⁸⁵Mo in the g9/2–d5/2 shell model with a Gaussian force, spin 9/2

⁸⁵Mo is modelled as two protons and three neutrons outside an inert ⁸⁰Zr core, in the finite basis of the orbits 0g9/2 and 1d5/2 at ε = 0 and 3 MeV. They interact only through the force v exp(−r₁₂²/b²), for oscillator orbitals of length b, with v = −36, −24, −6 and 15 MeV in triplet-even, singlet-even, triplet-odd and singlet-odd states. Bound E, the lowest of the 543 levels with spin I = 9/2.

Bounds are rounded outwards (lower ones down, upper ones up). Gaps come from the printed numbers, and each set of other percentages is rounded to sum to 100%, counting any unlisted rest.

Diagonal elements of the interaction V, in MeV:
g9/2–g9/2, J = 0…9: −1.52, −0.67, −0.82, −0.63, −0.45, −0.57, −0.30, −0.74, −0.27, −2.03
g9/2–d5/2, J = 2…7: −0.49, −0.67, −0.37, −0.78, −0.36, −2.00 (T = 0) and −0.98, −0.38, −0.43, −0.18, −0.30, −0.18 (T = 1)
d5/2–d5/2, J = 0…5: −1.29, −0.72, −0.56, −0.77, −0.33, −1.67
Between J = 0 pairs in g9/2, d5/2, V ≈ [−1.52, −0.46; −0.46, −1.29].

Average over all determinants of protons (g9/2)², neutrons (g9/2)³. Pair counts times means of the unrounded V, isospin 0 then 1, are 3.3·(−1.132) + 6.7·(−0.402) for g9/2–g9/2. With Σε = 0, this centroid, taken without regard to spin, is −6.43.

H is the sum over 10 pairs of V + (ε₁ + ε₂)/4, whose lowest eigenvalues, with their (J, T), are at least −2.029 (9, 0), −1.639 (0, 1), −1.613 (7, 0) and −0.929 (2, 1). So E ≥ 10·(−2.029) ≥ −20.29.

Minimizing ⟨H⟩ over two-body density matrices that obey necessary conditions gives a lower bound. Coupled to good angular momentum, the matrix has 44 entries, with ⟨I²⟩ = 99/4 (which fixes the spin only on average) and ⟨T²⟩ ≥ 3/4. D, Q and G require ⟨O†O⟩ ≥ 0 for O = aa, a†a† and a†a, and T1 and T2 require ⟨O†O + OO†⟩ ≥ 0 for a†a†a† and a†a†a, in blocks labelled by the rank and isospin of O. Where a row's optimum clearly violates a block not yet imposed, one is named.
conditions | blocks, largest size | E ≥ | gap | violated eigenvalue | time
D | 16, 3 | −17.45 | 178% | G(9, 0): −0.28 | 20 ms
DQ | 32, 3 | −17.45 | 178% | G(9, 0): −0.28 | 50 ms
DG | 36, 4 | −12.22 | 46% | T2(11/2, 1/2): −0.071 | 60 ms
DQG | 52, 4 | −12.22 | 46% | T2(11/2, 1/2): −0.071 | 90 ms
+T1 | 76, 16 | −12.22 | 46% | T2(11/2, 1/2): −0.071 | 0.2 s
+T2 | 103, 50 | −11.41 | 26% | – | 0.9 s
From above, diagonalization (3,556 states, 0.1 s) gives −10.39. So −11.41 ≤ E ≤ −10.39 MeV, with the lower bound from the +T2 row, whose own certificate isn't printed. Gaps to that upper bound are shares of 3.96 MeV, the trial state's gain below the centroid.

In the trial state, the DQG certificate's squares make up its gap of 1.83 MeV (G 89%, D 11%). Of its 20 G blocks, these matter most. Listed, from unrounded values, are the lowest eigenvalue at the DQ optimum, the MeV lost if the block is dropped, its squares' value in the trial state, and the main transitions in its leading square.
block | eigenvalue | loss | value | transitions
(1, 1) | −0.26 | 0.65 | 0.74 | 51% g9/2→g9/2, 49% d5/2→d5/2
(3, 0) | −0.18 | 0.27 | 0.27 | 60% g9/2→g9/2, 38% d5/2→g9/2
(9, 0) | −0.28 | 0.11 | 0.21 | 100% g9/2→g9/2
(5, 0) | −0.27 | 0.068 | 0.14 | 82% d5/2→g9/2, 16% g9/2→g9/2
(7, 0) | −0.28 | 0.045 | 0.20 | 64% g9/2→g9/2, 35% d5/2→g9/2
(1, 0) | −0.07 | 0.021 | 0.03 | 99% d5/2→d5/2
(2, 0) | −0.11 | 0.013 | 0.03 | 93% d5/2→g9/2, 6% g9/2→d5/2

The orbits' occupations (uncertified), and the number of pairs in the fullest J = 0 isotriplet:
optimum | g9/2 | d5/2 | pairs
DQ | 4.73 | 0.27 | 5.68
DQG | 4.90 | 0.10 | 2.47
+T1 | 4.90 | 0.10 | 2.47
+T2 | 4.88 | 0.12 | 1.84
diagonalization | 4.94 | 0.06 | 1.26

The lowest level of each of these spins, with the same H, has these two lower bounds and upper bound:
I | DQG | +T2 | E ≤
1/2 | −12.25 | −11.47 | −8.77
3/2 | −12.25 | −11.47 | −9.58
5/2 | −12.25 | −11.46 | −9.78
7/2 | −12.24 | −11.44 | −10.40
9/2 | −12.22 | −11.41 | −10.39
11/2 | −12.19 | −11.37 | −9.97
13/2 | −12.16 | −11.32 | −9.96
These figures can't order I = 1/2, 3/2, 5/2, 9/2, 11/2 or 13/2 against I = 7/2.